The ground-state spin of Fe₉ as a tube of 3 stacked triangles

All 9 sites are Fe³⁺ (s = 5/2). H = Σ J Sᵢ·Sⱼ over 15 bonds (model values, cm⁻¹):
J = 40 on 1–2, 1–3, 2–3, 4–5, 4–6, 5–6, 7–8, 7–9, 8–9
J = 10 on 1–4, 2–5, 3–6, 4–7, 5–8, 6–9
Without diagonalizing, which total spin from 1/2 to 45/2 has the least energy E(S)? M is the total Sᶻ.

Bounds are rounded outwards (lower ones down, upper ones up). Differences and the percentage come from the printed bounds.

Lieb–Mattis fails on the loop 1–2–3–1, with its 3 antiferromagnetic bonds. A best collinear state turns 2, 4, 6, 8 down and frustrates 1–3, 4–6, 7–9, for an energy −2625 + 2×750 = −1125 and |M| = 5/2. A matrix-product state certifies E(1/2) ≤ −1803.5. Any sector with a lower bound above that is out.

Split H − 60M into solvable pieces, whose minima add up to a lower bound. S(A) sums the spins on the sites A, and a ⊗ b → c gives the sizes of two spins and of their sum. M′ is a piece's own M:
  10 S₄·S(1,7) is least at 5/2 ⊗ 5 → 5/2: 10×(−15) = −150; likewise S₅·S(2,8) and S₆·S(3,9)
  20 S(1,2,3)² − 60M′ is least at spin 1/2: 20×0.75 − 60×(1/2) = −15; likewise S(7,8,9)²
  20 S(4,5,6)² − 60M′ is least at spin 1/2: 20×0.75 − 60×(1/2) = −15
The pieces' fields total 60 on every site. Subtract the squares' s(s+1) terms, 1575. The sum is −3×150 − 2×15 − 15 − 1575 = −2070, so at M = S, E(S) ≥ −2070 + 60S. That reaches −1803.5 at S ≈ 4.44, and excludes S ≥ 9/2.

A moment bound minimizes ⟨H⟩ requiring only ⟨O†O⟩ ≥ 0 for spin polynomials O of a given degree (at degree 3, scalars and vectors on connected sites), and that S² acts as S(S+1) in the moments used. Optimality adds two facts about a sector's lowest state: ⟨[H, Sᵢ·Sⱼ×Sₖ]⟩ = 0, and ⟨[O, [H, O]]⟩ ≥ 0 for O = Σ c Sᵢ·Sⱼ. Certified bounds on E(S) (costs are for S = 1/2), with a dash where one wasn't run:
S | multiplets | degree 1 (6 moments, <0.1 s) ≥ | degree 2 (80, <0.1 s) ≥ | + optimality (80, 0.1 s) ≥ | + degree 3 (427, 0.6 s) ≥ | trial ≤
1/2 | 26,775 | −2094.0 | −1844.8 | −1835.1 | −1808.2 | −1803.5
3/2 | 50,904 | −2069.6 | −1819.5 | −1810.2 | −1783.5 | −1776.9
5/2 | 70,146 | −2029.1 | −1776.7 | – | – | –
7/2 | 83,000 | −1972.3 | −1716.7 | – | – | –
9/2 | 88,900 | −1899.4 | −1639.6 | – | – | –
The spins not listed are already excluded.

Degree 1 removes none; degree 2 removes S = 5/2 and 7/2; optimality removes none; degree 3 removes S = 3/2. E(1/2) is enclosed to 4.7 cm⁻¹ (0.26% of 1803.5). So the ground state has S = 1/2, and not the collinear 5/2. The lowest level of another spin lies between −1783.5 + 1803.5 = 20 and −1776.9 + 1808.2 = 31.3 cm⁻¹ higher.

Uncertified, symmetrized ⟨Sᵢ·Sⱼ⟩ at S = 1/2 in the last relaxation (trial state in brackets), for one bond of each symmetry class: −4.09 (−4.07) on 1–2, −5.87 (−5.93) on 1–4, −3.95 (−3.92) on 4–5.